Ground-state bootstrap of coupled anharmonic modes

On the whole of ℝ², with ħ = 1, H = ½(p_x² + p_y²) + V and
  V = 0.1x⁴ − y² + 0.5y⁴ + 0.1x²y² + 0.5y.
Bound the ground energy E₀ on both sides.

Bounds, including derived ones, are rounded outwards (lower ones down, upper ones up). Widths and growth factors come from the printed numbers, and keep two significant digits.

The ground state is invariant under x → −x. The partial derivatives of V are
  V_x = 0.4x³ + 0.2xy²
  V_y = 0.2x²y + 2y³ − 2y + 0.5
Stationarity, ⟨[H, O]⟩ = 0, gives
  O = xp_x: ⟨p_x²⟩ = 0.4⟨x⁴⟩ + 0.2⟨x²y²⟩
  O = yp_y: ⟨p_y²⟩ = 0.2⟨x²y²⟩ + 2⟨y⁴⟩ − 2⟨y²⟩ + 0.5⟨y⟩
  O = p_y: 0.2⟨x²y⟩ + 2⟨y³⟩ − 2⟨y⟩ + 0.5 = 0
So E₀ = ⟨ε⟩, with ε = 0.3x⁴ + 0.3x²y² + 1.5y⁴ − 2y² + 0.75y.

Every state has ⟨O†O⟩ ≥ 0, and the ground state also has ⟨O†[H, O]⟩ ≥ 0, as O cannot lower its energy. For O = ∂_x + W, with a polynomial W, these are ⟨P⟩ ≥ 0 and ⟨N⟩ ≥ 0, where
  P = xV_x + W² − W_x, N = ½V_xx − 2WV_x + 0.5|∇W|², and likewise in the other variables.

From below:
  O = ∂_x + 0.7x: P₁ = 0.4x⁴ + 0.2x²y² + 0.49x² − 0.7
  O = ∂_y + 0.6 + 0.4y − 0.5y²: P₂ = 0.2x²y² + 2.25y⁴ − 0.4y³ − 2.44y² + 1.98y − 0.04
  ε − 0.5P₁ − 0.5P₂ = 0.1x⁴ + 0.1x²y² + 0.375y⁴ + 0.2y³ − 0.245x² − 0.78y² − 0.24y + 0.37
This equals −0.17 + vᵀGv, where the positive pivots of G's Gaussian elimination show that it is a sum of squares:
  v = (y², x², y, 1), G = [0.375, 0.05, 0.1, −0.42; 0.05, 0.1, 0, −0.1225; 0.1, 0, 0.06, −0.12; −0.42, −0.1225, −0.12, 0.54], pivots ≈ 0.38, 0.093, 0.031, 0.012
Hence E₀ ≥ −0.17.

From above:
  O = ∂_x + 1.2x: N₃ = −0.96x⁴ − 0.48x²y² + 0.6x² + 0.1y² + 0.72
  O = ∂_y + 1.8y: N₄ = −0.72x²y² − 7.2y⁴ + 0.1x² + 10.2y² − 1.8y + 0.62
  −ε − 0.42N₃ − 0.23N₄ + 0.16V_y = 0.1032x⁴ + 0.0672x²y² + 0.156y⁴ + 0.032x²y + 0.32y³ − 0.275x² − 0.388y² − 0.656y − 0.365
This equals −1.05 + vᵀGv:
  v = (y², x², y, 1), G = [0.156, 0.0336, 0.16, −0.3; 0.0336, 0.1032, 0.016, −0.1375; 0.16, 0.016, 0.212, −0.328; −0.3, −0.1375, −0.328, 0.685], pivots ≈ 0.16, 0.096, 0.044, 0.026
Hence E₀ ≤ 1.05.

Give weight 1 to x and y and weight 2 to each momentum. Both conditions, for all O up to a total weight, and stationarity, for products of two such O, form a semidefinite program in the moments. Its least and greatest ⟨H⟩ bound E₀, and its duals are checked exactly. The width between the bounds is relative to the zero-point energy, E₀ − min V ≈ 1.28.

constraints | free moments | lower | upper | width | seconds
⟨V⟩ with position moments only | 8 | −1.0281 | none | — | 0.02
weight 2, without ⟨O†[H, O]⟩ ≥ 0 | 7 | −0.11 | none | — | 0.03
weight 2 (8 operators) | 10 | −0.11 | 0.82 | 0.73 | 0.04
weight 3 (16 operators) | 20 | 0.236 | 0.349 | 0.088 | 0.07
weight 4 (30 operators) | 30 | 0.25595 | 0.2653 | 0.0073 | 0.2
weight 5 (50 operators) | 48 | 0.2561875 | 0.256230 | 3.3×10⁻⁵ | 0.7
weight 6 (80 operators) | 65 | 0.25618889 | 0.25618929 | 3.1×10⁻⁷ | 2

Trial states give E₀ ≤ 0.25702 (Hartree product) and E₀ ≤ 0.25618893 (44 oscillator states a variable). The bootstrap's upper bound passes the first at weight 5.

With constraints left out at weight 5, each bound's distance from the opposite end of the best interval, [0.25618889, 0.25618893], grows by the factor in brackets:

restriction | lower | upper
momenta appear in no product | 0.2481 (×5700) | 0.59 (×8100)
no O above weight 2 mixes variables | 0.25570 (×340) | 0.2585 (×56)
⟨O†O⟩ only without momenta | 0.25563 (×390) | 0.2637 (×180)
⟨O†[H, O]⟩ ≥ 0 only to weight 4, stationarity kept | 0.25595 (×170) | 0.2653 (×220)
no O of weight 5 acts on x | 0.256177 (×8.3) | 0.25658 (×9.5)

The same constraints bound other means. The further columns are uncertified.

mean of | certified at weight 5 | a loose optimum at weight 2, without ⟨O†[H, O]⟩ ≥ 0 | Hartree product state
y | [−0.57543, −0.57533] | −0.12 | −0.57
x² | [0.57298, 0.57300] | 0.7141 | 0.57
y² | [0.76165, 0.76173] | 1.02 | 0.76
x²y² | [0.42012, 0.42017] | 0.73 | 0.43
x⁴ | [0.90023, 0.90026] | 0.5099 | 0.89
p_x² | [0.44412, 0.44413] | 0.35 | 0.44

The loose optimum has ⟨x⁴⟩/⟨x²⟩² = 1.00, as if |x| took a single value, while the true ratio is in [2.741, 2.743]. O = x + 0.03xy − 0.04x³ − 0.01xy² has zero mean, ⟨O[H, O]⟩ ≤ 0.4157 and ⟨O²⟩ ≥ 0.4793, so E₁ − E₀ ≤ 0.868 (diagonalization gives 0.867). The variance of y is at least 0.43, so the dipole sum rule makes its polarizability at least 4 × 0.43² ≥ 0.739.